A gap by homotopy, when a simple bound is too crude: 4 electrons in 4 orbitals of dihydroxycarbene with its C–O3–H5 angle at 180°

Dihydroxycarbene (CH₂O₂, SMILES O[C]O, with its heavy atoms numbered from the left), with its C–O3–H5 angle set to 180°. Bond lengths in Å: O3–H5 0.99. We keep 4 electrons in 4 localized RHF/def2-SVP orbitals, and freeze the other 20. Filled in the mean field: 1 = σ(O3–H5), 2 = p(O3). Empty: 3 = p(C), 4 = σ*(O3–H5).
H = Σ h_pq E_pq + ½ Σ (pq|rs) (E_pq E_rs − δ_qr E_ps), where E_pq = a†_p↑ a_q↑ + a†_p↓ a_q↓. It is defined by these rounded integrals, in millihartree, with h_pq = h_qp and (pq|rs) = (qp|rs) = (rs|pq). Any others are small, and are set to zero.
h11 = −3171, h22 = −2464, h33 = −1152, h44 = −1739, h14 = −398, h23 = 352
(11|11) = 848, (11|22) = 634, (11|33) = 329, (11|44) = 693, (22|22) = 697, (22|33) = 412, (22|44) = 505, (33|33) = 567, (33|44) = 281, (44|44) = 687
(12|12) = 78, (13|13) = 15, (14|14) = 156, (23|23) = 71, (24|24) = 21, (34|34) = 5
(11|14) = 133, (11|23) = −135, (22|14) = 148, (22|23) = −115, (33|14) = 56, (33|23) = 51, (44|14) = 20, (44|23) = −98
(12|13) = −33, (12|24) = 31, (12|34) = −16, (13|24) = −14, (13|34) = 7, (14|23) = −45, (24|34) = −9

The aim is a proved window on the lowest singlet level of one symmetry, starting from an operator below H whose levels can be written down. The exact low levels and their states were computed first, by diagonalization. No proof relies on them, but they were used to pose the problem, and help to choose the symmetry, where to start, which bounds to try or keep and when to stop. A ket such as |2ud0⟩ is the normalized, spin-adapted configuration with those occupations n1, n2, …, where u and d are single electrons that raise and lower the running spin by ½ (Condon–Shortley phases, creators in orbital order). Numbers are shown rounded, so 0.00 need not be exactly zero, and bounds are rounded outwards. Any number whose inputs aren't all shown comes from unrounded values, and a list of the lowest or largest may stop within a tie.

Setting up
Every term of H conserves the parity of n2 + n3. E₁ ≤ E₂ ≤ … are the levels of H on the 12 singlet configurations of 4 electrons with n2 + n3 even.
Measure energies from ⟨2200|H|2200⟩ = 2h11 + 2h22 + (11|11) + (22|22) + 4(11|22) − 2(12|12) = −2·3171 − 2·2464 + 848 + 697 + 4·634 − 2·78 = −7345. The mean field of |2200⟩, F_pq = h_pq + Σ_r n_r [(pq|rr) − ½(pr|rq)], has F11 = −1133, F22 = −577, F33 = 244 and F44 = 480.
The lowest diagonal energies:
  |2200⟩ at 0
  ⟨2ud0|H|2ud0⟩ = F33 − F22 − (22|33) + 2(23|23) = 244 + 577 − 412 + 2·71 = 551 (p(O3) → p(C))
  ⟨u20d|H|u20d⟩ = F44 − F11 − (11|44) + 2(14|14) = 480 + 1133 − 693 + 2·156 = 1232 (σ → σ*)
  |2020⟩ at 1400, |2002⟩ at 1520

A trial state for E₁
Let ψ be the normalized lowest state in a trial space of selected configurations, with the mean μ (an upper bound), the residual r = (H − μ)ψ and the variance σ² = |r|². Select |2200⟩. Then μ = 0.0 and σ² = 36400. Adding a configuration f, with residual r and Δ = H_ff − μ, should lower μ by the second-order gain √(Δ²/4 + r²) − Δ/2 ≈ r²/Δ. Each addition cancels its share of σ², but brings new residuals.
Candidates to add:
  |2020⟩ (p(O3)² → p(C)²): r = 71, Δ = 1400, gain 3.6, share 14%
  |uudd⟩: r = −54, Δ = 1721.5, gain 1.7, share 8%
  |udud⟩ (σ p(O3) → p(C) σ*): r = 59, Δ = 1624.5, gain 2.1, share 10%
  |0202⟩ (σ² → σ*²): r = 156, Δ = 2301, gain 11, share 67%
Add |2020⟩, |udud⟩ and |0202⟩, the best three of these for μ. Then μ = −16.08 and σ² = 2750. If the first level is E and the second is at least β > μ, then ⟨(H − E)(H − β)⟩ ≥ 0 gives Temple's bound E ≥ μ − σ²/(β − μ), whose last term is the loss.

Dropping every square
For any occupations ν, put ρ_pp = n_p − ν_p and, for p < q, ρ_pq = E_pq + E_qp. With a and b running over these pairs, H = c + Σ u_a ρ_a + W, where W = ½ Σ (a|b) ρ_a ρ_b and u_pq = h_pq + Σ_r [ν_r (pq|rr) − ½(pr|rq)]. Any part of W with a positive definite matrix is a sum of squares and can be dropped, as in Onsager's argument.
Take ν from |2200⟩, so that u_pq = F_pq + ½ Σ_r (ν_r − 1)(pr|rq):
  u11 = −1133 + ½(848 + 78 − 15 − 156) = −755.5
  u22 = −577 + ½(78 + 697 − 71 − 21) = −235.5
  u33 = 244 + ½(15 + 71 − 567 − 5) = 1
  u44 = 480 + ½(156 + 21 − 5 − 687) = 222.5
  u14 = 0 + ½(133 + 31 − 7 − 20) = 68.5
  u23 = 0 + ½(−33 − 115 − 51 + 9) = −95
There W has the mean ½ Σ (pq|pq)⟨ρ_pq²⟩ = 15 + 156 + 71 + 21 = 263, so c = −263. The matrix (a|b) is positive definite, by an exact check, so W ≥ 0. That leaves the one-electron operator 1719 + Σ u_pq E_pq. Rotating the orbitals within each symmetry to diagonalize u turns its diagonal into −760.3, −268.9, 34.4 and 227.3. The lowest fillings in this sector:
  2200, one singlet: 1719 − 2·760.3 − 2·268.9 = −339.4
  2110, one singlet: −339.42 + 268.934 + 34.434 = −36.05
  2020, one singlet: −339.4 + 2·268.93 + 2·34.4 = 267.3
  1201, one singlet: −339.4 + 760.27 + 227.27 = 648.1
  2002, one singlet: −339.4 + 2·268.9 + 2·227.3 = 653.0
So E₁ ≥ −340, E₂ ≥ −37, E₃ ≥ 267 and E₄ ≥ 648. With β = −37, which isn't above μ, there's no bound yet.

Putting the squares back gradually
Call that one-electron operator B. As V = H − B ≥ 0, every level of H(s) = B + sV rises with s. So start from a level of B that is high enough, and raise s, so that the level below rises towards it. A lower bound on that level there holds for all larger s, which leaves one level fewer to follow (Goerisch's and Plum's homotopy).
The eigenvalues θ₁ ≤ θ₂ ≤ … of H in a trial space of selected configurations (Ritz values) bound the levels from above. Their unit vectors φ_k, with the largest coefficient positive, have residuals r_k = (H − θ_k)φ_k outside that space. Lehmann's bound is Temple's for m states at once. If level m + 1 is at least β > θ_m, then levels 1 to m are at least the eigenvalues, in order, of the matrix L_kl = θ_k δ_kl − r_k·r_l/√((β − θ_k)(β − θ_l)). For every s, select the 9 configurations with at most two electrons moved from |2200⟩. Each bound is L's top eigenvalue. At each stage, scan all the remaining s up to 1, in steps of 0.02, and take the one with the highest bound plus 15s, which favours long steps. The rows show that s, up to two others near it and the one nearest the estimate. The homotopy was run from each of B's levels 3 to 8, in each of two trial spaces. The run below was picked, among those of at most four stages that raise s at least twice, for a wide gap at a low cost. A run with more stages reached β = 462 (computed).
At s = 0, θ₃ = 274 belongs to 0.90|2020⟩ − 0.43|2ud0⟩ + …, in which ⟨V⟩ = 786. So it should reach β = 648 near s = 374/786 = 0.48. From the scan:
  s = 0.2: θ₃ = 458.3, L33 = 458.3 − 1970/190 = 447.9, level 3 ≥ 447
  s = 0.26: θ₃ = 522.9, L33 = 522.9 − 1760/125 = 508.8, level 3 ≥ 508
  s = 0.32: θ₃ = 590.6, L33 = 590.6 − 2420/57.4 = 548.4, level 3 ≥ 548
  s = 0.48: θ₃ = 781.4, too far
Take s = 0.32, so E₃ ≥ 548.
At s = 0.32, θ₂ = 177 belongs to 0.97|2ud0⟩ − 0.23|2200⟩ + …, in which ⟨V⟩ = 538. So it should reach β = 548 near s = 0.32 + 371/538 = 1.01. From the scan:
  s = 0.74: θ₂ = 371.5, L22 = 371.5 − 11350/176.5 = 307.2, level 2 ≥ 307
  s = 0.82: θ₂ = 404.6, L22 = 404.6 − 13180/143.4 = 312.7, level 2 ≥ 312
  s = 0.86: θ₂ = 420.9, L22 = 420.9 − 14140/127 = 309.6, level 2 ≥ 309
  s = 1: θ₂ = 477.2, L22 = 477.15 − 17865/70.85 = 225.0, level 2 ≥ 225
Take s = 0.82, so E₂ ≥ 312.

Closing the window on E₁
With β = 312, E₁ ≥ −16.08 − 2750/328 = −24.5. From here, aim for a window of at most 0.5 on E₁.

Improving the trial state for E₁
The largest |r| are 39 on |uudd⟩, 16 on |2002⟩ and 15 on |u02d⟩. Totals above each cut:
  above 30: one configuration, gain 0.86, share 54%
  above 10: seven configurations, gain 1.7, share 97%
This step's goal is to bring the window on E₁ below 0.46. Of the cuts on |r| that were tried (30, 20 and 10), take the highest that meets the goal. Add all above 10, which takes the trial space from four to 11 configurations. Then μ = −17.932 and σ² = 56.8. So E₁ ≥ −17.9319 − 56.8/330 = −18.105.

Result
So E₁ lies in [−18.105, −17.931], a window of 0.174. Diagonalization gives E₁ = −17.9516 and E₂ = 470 (computed).

A second case: 6 electrons in 6 orbitals of dihydroxycarbene with its C–O3–H5 angle at 85°

Dihydroxycarbene (CH₂O₂, SMILES O[C]O, with its heavy atoms numbered from the left), with its C–O3–H5 angle set to 85°. Bond lengths in Å: C–O3 1.29; O3–H5 0.99. We keep 6 electrons in 6 localized RHF/def2-SVP orbitals, and freeze the other 18. Filled in the mean field: 1 = σ(C–O3), 2 = σ(O3–H5), 3 = p(O3). Empty: 4 = p(C), 5 = σ*(O3–H5), 6 = σ*(C–O3).
Now H has these integrals:
h11 = −4489, h22 = −4084, h33 = −3764, h44 = −2273, h55 = −2806, h66 = −2707, h12 = −363, h15 = −65, h16 = 559, h25 = −602, h26 = 52, h34 = 412, h56 = −34
(11|11) = 903, (11|22) = 594, (11|33) = 667, (11|44) = 509, (11|55) = 522, (11|66) = 735, (22|22) = 811, (22|33) = 612, (22|44) = 366, (22|55) = 695, (22|66) = 508, (33|33) = 703, (33|44) = 420, (33|55) = 533, (33|66) = 567, (44|44) = 568, (44|55) = 342, (44|66) = 535, (55|55) = 672, (55|66) = 457, (66|66) = 685
(12|12) = 38, (13|13) = 71, (14|14) = 19, (15|15) = 21, (16|16) = 171, (23|23) = 43, (24|24) = 6, (25|25) = 181, (26|26) = 20, (34|34) = 74, (35|35) = 20, (36|36) = 28, (45|45) = 5, (46|46) = 38, (56|56) = 16
(11|12) = 22, (11|15) = 20, (11|16) = −94, (11|25) = 134, (11|26) = −18, (11|34) = −51, (11|56) = 12, (22|12) = 55, (22|15) = 20, (22|16) = −122, (22|25) = 79, (22|26) = −21, (22|34) = −103, (22|56) = 3, (33|12) = 18, (33|15) = 6, (33|16) = −133, (33|25) = 150, (33|26) = −3, (33|34) = −118, (33|56) = 11, (44|12) = 7, (44|15) = 9, (44|16) = 64, (44|25) = 42, (44|26) = −14, (44|34) = 50, (44|56) = 7, (55|12) = 35, (55|15) = 12, (55|16) = −99, (55|25) = 10, (55|26) = −12, (55|34) = −81, (55|56) = 8, (66|12) = 12, (66|15) = 14, (66|16) = −20, (66|25) = 107, (66|26) = −14, (66|34) = −14, (66|56) = 13
(12|15) = 23, (12|16) = −3, (12|25) = −4, (12|26) = −21, (12|34) = −2, (12|56) = −19, (13|14) = 2, (13|23) = 23, (13|24) = −8, (13|35) = 12, (13|36) = −23, (13|45) = −3, (13|46) = 35, (14|23) = −2, (14|24) = 1, (14|35) = −2, (14|36) = 18, (14|45) = 4, (14|46) = 18, (15|16) = 4, (15|26) = −17, (15|34) = 3, (15|56) = −15, (16|25) = −74, (16|26) = −7, (16|34) = 86, (16|56) = 1, (23|24) = −15, (23|35) = 23, (23|36) = −8, (23|45) = −11, (23|46) = 8, (24|35) = −9, (24|36) = 3, (24|45) = 4, (24|46) = −3, (25|26) = 3, (25|34) = −53, (25|56) = 2, (26|34) = −6, (26|56) = 14, (34|56) = −2, (35|36) = −6, (35|45) = −8, (35|46) = 4, (36|45) = 4, (36|46) = 3, (45|46) = 2

The aim is a proved window on the lowest singlet level of one symmetry, starting from an operator below H whose levels can be written down. Again the exact levels and states were used to pose the problem, and help to choose the symmetry, where to start, which bounds to try or keep and when to stop.

Setting up
Every term of H conserves the parity of n3 + n4. E₁ ≤ E₂ ≤ … are the levels of H on the 95 singlet configurations of 6 electrons with n3 + n4 even.
Measure energies from ⟨222000|H|222000⟩ = 2h11 + 2h22 + 2h33 + (11|11) + (22|22) + (33|33) + 4(11|22) + 4(11|33) + 4(22|33) − 2(12|12) − 2(13|13) − 2(23|23) = −2·4489 − 2·4084 − 2·3764 + 903 + 811 + 703 + 4·594 + 4·667 + 4·612 − 2·38 − 2·71 − 2·43 = −15069. The mean field of |222000⟩ has F11 = −1173, F22 = −942, F33 = −617, F44 = 218, F55 = 472, F66 = 694, F12 = −273 and F56 = 17, with the rest at most 1 in size.
The lowest diagonal energies:
  |222000⟩ at 0
  ⟨22ud00|H|22ud00⟩ = F44 − F33 − (33|44) + 2(34|34) = 218 + 617 − 420 + 2·74 = 563 (p(O3) → p(C))
  ⟨2u20d0|H|2u20d0⟩ = F55 − F22 − (22|55) + 2(25|25) = 472 + 942 − 695 + 2·181 = 1081 (σ(O3–H5) → σ*(O3–H5))
  ⟨u220d0|H|u220d0⟩ = F55 − F11 − (11|55) + 2(15|15) = 472 + 1173 − 522 + 2·21 = 1165 (σ(C–O3) → σ*(O3–H5))
  |2u200d⟩ at 1168, |2udud0⟩ at 1377.5

A trial state for E₁
Select |222000⟩. Then μ = 0.0 and σ² = 123000.
Candidates to add:
  |220200⟩: r = 74, Δ = 1409, gain 3.9, share 4%
  |202020⟩ (σ(O3–H5)² → σ*(O3–H5)²): r = 181, Δ = 1893, gain 17, share 27%
  |u2ud0d⟩ (σ(C–O3) p(O3) → p(C) σ*(C–O3)): r = 118, Δ = 2002, gain 6.9, share 11%
  |u2du0d⟩: r = −104, Δ = 1928, gain 5.6, share 9%
  |uu20dd⟩: r = −98.7, Δ = 2407.5, gain 4.0, share 8%
  |ud20ud⟩: r = 91, Δ = 2122.5, gain 3.9, share 7%
  |022002⟩ (σ(C–O3)² → σ*(C–O3)²): r = 171, Δ = 2724, gain 11, share 24%
Add all but |220200⟩ and |uu20dd⟩, the best five of these for μ. Then μ = −40.97 and σ² = 24400. Choosing by gain gives μ = −40.1, σ² = 25300.

Dropping every square
Take ν from |222000⟩, so that u_pq = F_pq + ½ Σ_r (ν_r − 1)(pr|rq):
  u11 = −1173 + ½(903 + 38 + 71 − 19 − 21 − 171) = −772.5
  u22 = −942 + ½(38 + 811 + 43 − 6 − 181 − 20) = −599.5
  u33 = −617 + ½(71 + 43 + 703 − 74 − 20 − 28) = −269.5
  u44 = 218 + ½(19 + 6 + 74 − 568 − 5 − 38) = −38
  u55 = 472 + ½(21 + 181 + 20 − 5 − 672 − 16) = 236.5
  u66 = 694 + ½(171 + 20 + 28 − 38 − 16 − 685) = 434
  u12 = −273 + ½(22 + 55 + 23 − 1 + 7) = −220
  u16 = −1 + ½(−94 − 21 − 23 − 18 + 15 + 20) = −61.5
  u25 = −1 + ½(23 + 79 + 23 − 4 − 10 − 14) = 47.5
  u34 = −1 + ½(2 − 15 − 118 − 50 + 8 − 3) = −89
  u15 = 4.5, u26 = −8.5, u56 = 6
There W has the mean ½ Σ (pq|pq)⟨ρ_pq²⟩ = 19 + 21 + 171 + 6 + 181 + 20 + 74 + 20 + 28 = 540, so c = −540. The rounded matrix (a|b) is positive definite, by an exact check, once 0.5 is added to each (pq|pq) with p < q. As ρ_pq² ≤ 4, this shows that W ≥ −½·0.5·4·15 = −15. That leaves the one-electron operator 2728 + Σ u_pq E_pq. Rotating the orbitals within each symmetry to diagonalize u turns its diagonal into −925.5, −452.4, −299.8, −7.7, 239.1 and 437.3. The lowest fillings in this sector:
  222000, one singlet: 2728 − 2·925.5 − 2·452.4 − 2·299.76 = −627.3
  221100, one singlet: −627.3 + 299.76 − 7.74 = −335.3
  220200, one singlet: −627.29 + 2·299.76 − 2·7.74 = −43.25
  212010, one singlet: −627.3 + 452.4 + 239.1 = 64.2
  202200, one singlet: −627.3 + 2·452.4 − 2·7.74 = 262.0
  212001, one singlet: −627.3 + 452.4 + 437.3 = 262.4
  211110, two singlets: −627.3 + 452.4 + 299.76 − 7.74 + 239.1 = 356.2
  220020, one singlet: −627.3 + 2·299.76 + 2·239.1 = 450.4
So E₁ ≥ −628, E₂ ≥ −336, E₆ ≥ 262 and E₇ ≥ 356. With β = −336, which isn't above μ, there's no bound yet.

Putting the squares back gradually
For every s, select the 89 configurations with at most four electrons moved from |222000⟩. The homotopy was run from each of B's levels 3 to 8, in each of three trial spaces. The run below was picked, among those of at most four stages that raise s at least twice, for a wide gap at a low cost.
At s = 0, θ₆ = 262 belongs to 0.74|2u200d⟩ − 0.50|u2200d⟩ + …, in which ⟨V⟩ = 1083. So it should reach β = 356 near s = 94/1083 = 0.09. From the scan:
  s = 0.02: θ₆ = 289.9, L66 = 289.9 − 0.00132/66.1 = 289.9, level 6 ≥ 289
  s = 0.06: θ₆ = 345.0, L66 = 344.97 − 0.0319/11.0 = 344.97, level 6 ≥ 344
  s = 0.08: θ₆ = 372.2, too far
  s = 0.1: θ₆ = 399.1, too far
Take s = 0.06, so E₆ ≥ 344.
At s = 0.06, θ₅ = 324 belongs to 0.77|2u200d⟩ − 0.52|u2200d⟩ + …, in which ⟨V⟩ = 978. So it should reach β = 344 near s = 0.06 + 20/978 = 0.08. From the scan:
  s = 0.06: θ₅ = 324.1, L55 = 324.06 − 0.511/19.9 = 324.0, level 5 ≥ 324
  s = 0.08: θ₅ = 343.4, L55 = 343.35 − 0.724/0.650 = 342.2, level 5 ≥ 342
  s = 0.12: θ₅ = 380.4, too far
Take s = 0.08, so E₅ ≥ 342.
At s = 0.08, θ₄ = 142 belongs to 0.76|2u20d0⟩ − 0.53|u220d0⟩ + …, in which ⟨V⟩ = 928. So it should reach β = 342 near s = 0.08 + 200/928 = 0.30. From the scan:
  s = 0.16: θ₄ = 213.5, L44 = 213.54 − 0.229/128 = 213.5, level 4 ≥ 213
  s = 0.24: θ₄ = 280.4, L44 = 280.4 − 10.6/61.6 = 280.2, level 4 ≥ 280
  s = 0.28: θ₄ = 318.2, L44 = 318.2 − 92.5/23.8 = 314.3, level 4 ≥ 314
  s = 0.3: θ₄ = 344.2, too far
Take s = 0.28, so E₄ ≥ 314. There θ₃ = 311.4 leaves no room for another step, but the same matrix gives E₃ ≥ 311.
At s = 0.28, θ₂ = −64 belongs to 0.96|22ud00⟩ − 0.24|222000⟩ + …, in which ⟨V⟩ = 811. So it should reach β = 311 near s = 0.28 + 375/811 = 0.74. From the scan:
  s = 0.68: θ₂ = 219.1, L22 = 219.1 − 110/91.9 = 217.9, level 2 ≥ 217
  s = 0.72: θ₂ = 244.6, L22 = 244.6 − 123/66.4 = 242.7, level 2 ≥ 242
  s = 0.74: θ₂ = 257.2, L22 = 257.2 − 131/53.8 = 254.8, level 2 ≥ 254
  s = 0.8: θ₂ = 294.6, L22 = 294.6 − 164.7/16.4 = 284.6, level 2 ≥ 284
Take s = 0.8, so E₂ ≥ 284.

Closing the window on E₁
With β = 284, E₁ ≥ −40.97 − 24400/325 = −117. From here, aim for a window of at most 2 on E₁.

Improving the trial state for E₁
The largest |r| are 65 on |220200⟩, 63 on |uu20dd⟩ and 57 on |2uudd0⟩. Totals above each cut:
  above 50: four configurations, gain 8.7, share 59%
  above 20: 12 configurations, gain 11, share 83%
  above 10: 25 configurations, gain 13, share 97%
  above 5: 37 configurations, gain 13, share 99.8%
This step's goal is to bring the window on E₁ below 1.8. Of the cuts on |r| that were tried (50, 30, 20, 10 and 5), take the highest that meets the goal. Add all above 5, and then any whose new residuals are above it, which takes the trial space from six to 51 configurations. Then μ = −55.02 and σ² = 188. So E₁ ≥ −55.02 − 188/339 = −55.58.

Result
So E₁ lies in [−55.58, −55.02], a window of 0.56. Diagonalization gives E₁ = −55.077 and E₂ = 415 (computed).